How much do the electrons of Ir⁶⁺ repel?

The iridium ion Ir⁶⁺ has 71 electrons and a fixed nucleus, with H = Σᵢ(−½∇ᵢ² − 77/rᵢ) + W (continuum, nonrelativistic, atomic units), where W sums 1/rᵢⱼ over 2485 pairs. Bound ⟨W⟩ and ⟨Σ1/rᵢ⟩ in an exact ground state, of energy E.

Bounds are rounded outwards (lower ones down, upper ones up). The gap and percentages come from the printed numbers.

The Hartree–Fock determinant [Xe] 4f¹⁴ 5d³ ⁴F gives E ≤ −16797. So for any number t, a lower bound L on H + tW gives, in the ground state, t⟨W⟩ ≥ L − E ≥ L + 16797. Smearing the 71 electrons to Gaussians of width s lowers their repulsion, and their difference from a screening charge (charges q shaped like exp(−r²/a²)) has a positive Coulomb energy. Dropping that square gives Onsager's inequality W ≥ Σᵢu(rᵢ) − D, with u(r) = maxₛ[Σq erf(r/√(a² + s²))/r − 1/(√(2π)s)] and D = ΣΣqq′/√(π(a² + a′²)). That leaves independent electrons, whose lowest levels we add up. At t = 0, (q, a) = (3.7, 0.028), (14.5, 0.1), (32.2, 0.32), (20.2, 0.8) gives D ≤ 6469.94 (the unrounded sum of self-energies near 195, 839, 1293, 203 and cross terms near 583, 419, 105, 1571, 410, 852). At a few radii, with one term for each Gaussian and the smeared electron's self-energy last, adding the terms as rounded:

r | best s | u(r) | screened charge 77 − ru
0.01 | 0.014 | 129 + 162 + 113 + 28 − 28 = 404 | 73.0
0.03 | 0.018 | 98 + 156 + 113 + 28 − 22 = 373 | 65.8
0.1 | 0.038 | 36.9 + 118.0 + 109.2 + 28.3 − 10.5 = 281.9 | 48.8
0.3 | 0.091 | 12.3 + 48.3 + 85.6 + 27.1 − 4.4 = 168.9 | 26.3
1 | 0.32 | 3.70 + 14.50 + 32.14 + 18.17 − 1.25 = 67.26 | 9.7
3 | 1.2 | 1.23 + 4.83 + 10.73 + 6.71 − 0.33 = 23.17 | 7.5

Lower bounds on the filled levels of −½∇² − 77/r + u are 1s² −2574.66, 2s² −433.93, 2p⁶ −418.35, 3s² −104.74, 3p⁶ −97.14, 3d¹⁰ −82.56, 4s² −25.06, 4p⁶ −21.73, 4d¹⁰ −15.52, 4f¹⁴ −7.21, 5s² −6.62, 5p⁶ −5.51, 5d³ −3.68, so E ≥ −10639.18 − 6469.94 ≥ −17110. That gap, 313 or 1.9% of the upper bound's size, gets divided by t, so t can't be small, while a large t distorts the atom.

The ground state's kinetic energy is |E| (virial theorem), so rescaling it gives the sharper 2|E| − t⟨W⟩ ≤ 2√(|E||L|). As |E| − √(|E||L|) grows with |E| here, 16797 may stand for |E|. The table shows both versions.

t | L | ⟨W⟩, plain | ⟨W⟩, rescaled
−1 | −25021 | ≤ 8224 | ≤ 7408
−0.95 | −24544 | ≤ 8155 | ≤ 7384
−0.7 | −22282 | ≤ 7836 | ≤ 7284
−0.5 | −20624 | ≤ 7654 | ≤ 7262
−0.3 | −19105 | ≤ 7694 | ≤ 7446
−0.2 | −18401 | ≤ 8020 | ≤ 7838
−0.1 | −17735 | ≤ 9380 | ≤ 9253
0.07 | −16698 | ≥ 1414 | ≥ 1416
0.15 | −16261 | ≥ 3573 | ≥ 3602
0.2 | −16011 | ≥ 3930 | ≥ 3977
0.3 | −15556 | ≥ 4136 | ≥ 4216
0.5 | −14805 | ≥ 3984 | ≥ 4109
0.7 | −14180 | ≥ 3738 | ≥ 3896

At t = −0.5, with u and D multiplied by 0.5, (q, a) = (2.8, 0.023), (12.1, 0.08), (34.2, 0.23), (21.7, 0.48) gives 0.5D ≤ 4227.67 (the unrounded sum of self-energies near 68.0, 365, 1014, 196 and cross terms near 230, 234, 71.3, 959, 304, 787) and, per electron, the lower bounds 1s² −2738.10, 2s² −560.67, 2p⁶ −551.87, 3s² −196.00, 3p⁶ −191.16, 3d¹⁰ −181.92, 4s² −90.06, 4p⁶ −87.46, 4d¹⁰ −82.51, 4f¹⁴ −75.66, 5s² −50.85, 5p⁶ −49.49, 5d³ −46.95, so H + tW ≥ −16395.63 − 4227.67 ≥ −20624. Hence ⟨W⟩ ≤ 2(16797 − √(16797 × 20624))/(−0.5) ≤ 7262.

At t = 0.3, with u and D multiplied by 1.3, (q, a) = (4.4, 0.03), (16.4, 0.12), (22.7, 0.36), (16.7, 1.1) gives 1.3D ≤ 6012.83 (the unrounded sum of self-energies near 335, 1162, 742, 131 and cross terms near 856, 406, 98.0, 1439, 363, 480) and, per electron, the lower bounds 1s² −2516.91, 2s² −397.99, 2p⁶ −378.96, 3s² −86.16, 3p⁶ −77.44, 3d¹⁰ −60.91, 4s² −16.66, 4p⁶ −13.30, 4d¹⁰ −7.28, 5s² −1.57, 5p⁶ −0.65, 17 at the edge of the continuum −0.01, so H + tW ≥ −9542.75 − 6012.83 ≥ −15556. Hence ⟨W⟩ ≥ 2(16797 − √(16797 × 15556))/0.3 ≥ 4216.

So 4216 ≤ ⟨W⟩ ≤ 7262, around the determinant's 6203. The width is 49% of that value and 9.7 times the energy gap, and rescaling removed 13% of the plain interval. The virial theorem also gives 77⟨Σ1/rᵢ⟩ = ⟨W⟩ + 2|E|, so ⟨Σ1/rᵢ⟩ is between (4216 + 33594)/77 ≥ 491 and (7262 + 34220)/77 ≤ 539. The determinant has 2 × 76.5 + 2 × 18.0 + 6 × 18.0 + 2 × 7.0 + 6 × 6.9 + 10 × 6.8 + 2 × 3.0 + 6 × 2.9 + 10 × 2.7 + 14 × 2.4 + 2 × 1.2 + 6 × 1.1 + 3 × 0.9 ≈ 516, subshell by subshell. The ratio of repulsion to nuclear attraction, ⟨W⟩/(⟨W⟩ + 2|E|), lies between 0.109 and 0.178.